Order of two Bloch levels at X in a face-centred cubic lattice with space group Fm3̄m

A particle in the infinite continuum has H = −∇² + V, with

V = 10 C₁
C₁ = cos 3x cos y cos z + cyclic

Lengths are in units of a/2π and energies of (2πħ/a)²/2m, for a cube of side a. Reciprocal vectors G = (h, j, l) have integer entries that are all even or all odd, and |G|² = h² + j² + l².

At Bloch vector k = (1, 0, 0), sector A is even under (x, y, z) → (x, z, y), and odd under (−x, z, y) and (−x, −z, y). Sector B is even under (x, −y, z), (−x, y, z) and (−x, z, −y). Bound their lowest levels, E_A and E_B, and Δ = E_B − E_A. “+ cyclic” adds the two images, under x → y → z → x, of all the terms before it in its sum.

Bounds are rounded outwards (lower ones down, upper ones up). Percentages, and bounds on Δ for this V, come from the printed numbers.

Term by term, V ≥ v = −(10×3) = −30.

Sector A has symmetrized waves of kinetic energy 1, 5, 6, …, of which 14 are needed.

function | kinetic energy t | mean square
f₁ = sin x | 1 | 1/2
f₂ = sin 2x cos y cos z | 6 | 1/8
f₃ = sin x cos 2y cos 2z | 9 | 1/8
f₄ = sin 3x cos 2y + sin 3x cos 2z | 13 | 1/2
f₅ = sin 2x cos 3y cos z + sin 2x cos y cos 3z | 14 | 1/4
f₆ = sin 3x cos 2y cos 2z | 17 | 1/8
f₇ = sin x cos 4y + sin x cos 4z | 17 | 1/2
f₈ = sin 4x cos y cos z | 18 | 1/8
f₉ = sin x cos 4y cos 2z + sin x cos 2y cos 4z | 21 | 1/4
f₁₀ = sin 5x | 25 | 1/2
f₁₁ = sin 3x cos 4y + sin 3x cos 4z | 25 | 1/2
f₁₂ = sin 5x cos 2y + sin 5x cos 2z | 29 | 1/2
f₁₃ = sin 3x cos 4y cos 2z + sin 3x cos 2y cos 4z | 29 | 1/4
f₁₄ = sin 5x cos 2y cos 2z | 33 | 1/8

C₁f₁ = −(1/2) f₂ + (1/2) f₅ + (1/2) f₈
Vf₁ = −5 f₂ + 5 f₅ + 5 f₈
C₁f₂ = −(1/8) f₁ + (1/8) f₃ + (1/8) f₄ + (1/4) f₆ + (1/8) f₇ + (1/8) f₉ + (1/8) f₁₀ + (1/8) f₁₁ + (1/8) f₁₂ + (1/8) f₁₃ + (1/8) f₁₄
Vf₂ = −1.25 f₁ + 1.25 f₃ + 1.25 f₄ + 2.5 f₆ + 1.25 f₇ + 1.25 f₉ + 1.25 f₁₀ + 1.25 f₁₁ + 1.25 f₁₂ + 1.25 f₁₃ + 1.25 f₁₄

So f₁ has energy θ = 1, and squared couplings (after normalization) w₂ = 5²/4 = 6.25, w₅ = 5²/2 = 12.5 and w₈ = 5²/4 = 6.25. Orthogonal to f₁ and f₂, H ≥ t + v ≥ 5 − 30 = −25. So E = −25.01 is a lower bound if the Schur complement of H − E on f₁ and f₂ is nonnegative. Each other function lowers that by at most the product of its couplings over t + v − E, which leaves 1/2 × [[a, b], [b, c]], with
a = 26.01 − 12.5/9.01 − 6.25/13.01 ≥ 24.142
c = 7.7525 − 0.390625/4.01 − 1.5625/8.01 − 3.125/12.01 − 0.78125/16.01 − 3.125/20.01 − 2.34375/24.01 − 0.390625/28.01 ≥ 6.883
b = −1.25
As a > 0 and ac ≥ b², E_A ≥ −25.01. From above, f₁ + u f₂ has energy (1 − 2.5 u + 1.5 u²)/(1 + 0.25 u²), and u = 0.83 gives E_A ≤ −0.03.

Sector B starts at t = 1, 2, 5, …, of which 15 are needed.

function | t | mean square
g₁ = cos x | 1 | 1/2
g₂ = cos x cos 2y + cos x cos 2z | 5 | 1/2
g₃ = cos 2x cos y cos z | 6 | 1/8
g₄ = cos x cos 2y cos 2z | 9 | 1/8
g₅ = cos 3y cos z + cos y cos 3z | 10 | 1/2
g₆ = cos 3x cos 2y + cos 3x cos 2z | 13 | 1/2
g₇ = cos 2x cos 3y cos z + cos 2x cos y cos 3z | 14 | 1/4
g₈ = cos 3x cos 2y cos 2z | 17 | 1/8
g₉ = cos 4x cos y cos z | 18 | 1/8
g₁₀ = cos x cos 4y cos 2z + cos x cos 2y cos 4z | 21 | 1/4
g₁₁ = cos 3x cos 4y + cos 3x cos 4z | 25 | 1/2
g₁₂ = cos 3x cos 4y cos 2z + cos 3x cos 2y cos 4z | 29 | 1/4
g₁₃ = cos x cos 4y cos 4z | 33 | 1/8
g₁₄ = cos x cos 6y + cos x cos 6z | 37 | 1/2
g₁₅ = cos x cos 6y cos 2z + cos x cos 2y cos 6z | 41 | 1/4

C₁g₁ = (1/2) g₃ + (1/2) g₅ + (1/2) g₇ + (1/2) g₉
Vg₁ = 5 g₃ + 5 g₅ + 5 g₇ + 5 g₉
C₁g₅ = (1/2) g₁ + (1/4) g₂ + (1/2) g₄ + (1/4) g₆ + (1/2) g₈ + (1/2) g₁₀ + (1/4) g₁₁ + (1/4) g₁₂ + (1/2) g₁₃ + (1/4) g₁₄ + (1/4) g₁₅
Vg₅ = 5 g₁ + 2.5 g₂ + 5 g₄ + 2.5 g₆ + 5 g₈ + 5 g₁₀ + 2.5 g₁₁ + 2.5 g₁₂ + 5 g₁₃ + 2.5 g₁₄ + 2.5 g₁₅

Here θ = 1, and w₃ = 5²/4 = 6.25, w₅ = 5² = 25, w₇ = 5²/2 = 12.5 and w₉ = 5²/4 = 6.25. Keeping g₁ and g₅, with E = −28.01 below 2 − 30:
a = 29.01 − 6.25/4.01 − 12.5/12.01 − 6.25/16.01 ≥ 26.02
c = 38.01 − 6.25/3.01 − 6.25/7.01 − 6.25/11.01 − 6.25/15.01 − 12.5/19.01 − 6.25/23.01 − 3.125/27.01 − 6.25/31.01 − 6.25/35.01 − 3.125/39.01 ≥ 32.552
b = 5
As a > 0 and ac ≥ b², E_B ≥ −28.01. From above, g₁ + u g₅ has energy (1 + 10 u + 10 u²)/(1 + u²), and u = −0.45 gives E_B ≤ −1.22.

So far −27.98 ≤ Δ ≤ 23.79, which leaves the order open. Now let P project on a sector's n functions of least kinetic energy, listed above or not. Ritz's upper bound ignores the rest. Schur's lower bound keeps the couplings to them, but lowers V to −30 among them. Aronszajn's lowers W = V + 30 ≥ 0 to WP(PWP)⁻¹PW, and also bounds the second level, which Temple's inequality needs.

sector | n | Ritz (upper) | Schur | Aronszajn | Temple | (upper − best lower)/splitting | time
A | 1 | 1.00 | −25.01 | −25.01 | no bound | 298% | 3 ms
A | 3 | −0.03 | −21.08 | −21.01 | no bound | 240% | 2 ms
A | 7 | −0.86 | −13.78 | −13.27 | no bound | 142% | 2 ms
A | 17 | −1.26 | −2.61 | −1.84 | no bound | 6.6% | 3 ms
A | 39 | −1.3155 | −1.3179 | −1.3178 | −1.3478 | 0.026% | 5 ms
A | 88 | −1.316826 | −1.316855 | −1.316854 | −1.317642 | 0.00032% | 12 ms
B | 1 | 1.00 | −28.01 | −28.01 | no bound | 332% | 3 ms
B | 3 | −0.34 | −25.55 | −24.08 | no bound | 272% | 3 ms
B | 7 | −4.61 | −19.97 | −17.73 | no bound | 150% | 3 ms
B | 17 | −8.62 | −12.56 | −11.45 | −18.84 | 32% | 3 ms
B | 38 | −9.92 | −10.12 | −10.09 | −10.72 | 1.9% | 5 ms
B | 85 | −10.0411 | −10.0435 | −10.0434 | −10.0632 | 0.026% | 12 ms
B | 188 | −10.0429419 | −10.0429438 | −10.0429437 | −10.0429748 | 2.1×10⁻⁵% | 52 ms

Hence −8.7261177 ≤ Δ ≤ −8.7260879, and B is lower. Among all the levels at this k (uncertified), E_A is band 3 and E_B is band 1.

First-order perturbation theory gives Δ = 0, missing the splitting. Second order gives 1 − 6.25/5 − 12.5/13 − 6.25/17 ≈ −1.579 for A, which is provably too low, by about 3.0% of |Δ|. For B it gives 1 − 6.25/5 − 25/9 − 12.5/13 − 6.25/17 ≈ −4.357, which is provably too high, by about 65% of |Δ|.

With λV in place of V, the two unrounded second-order sums predict Δ ≈ −2.7778 λ².

λ | predicted | certified Δ
−1 | −2.78 | [−8.73, −8.72]
0.25 | −0.174 | [−0.247, −0.246]
0.5 | −0.694 | [−2.13, −2.12]
1 | −2.78 | [−8.73, −8.72]
2 | −11.1 | [−17.9, −17.8]
4 | −44.4 | [−26.7, −26.6]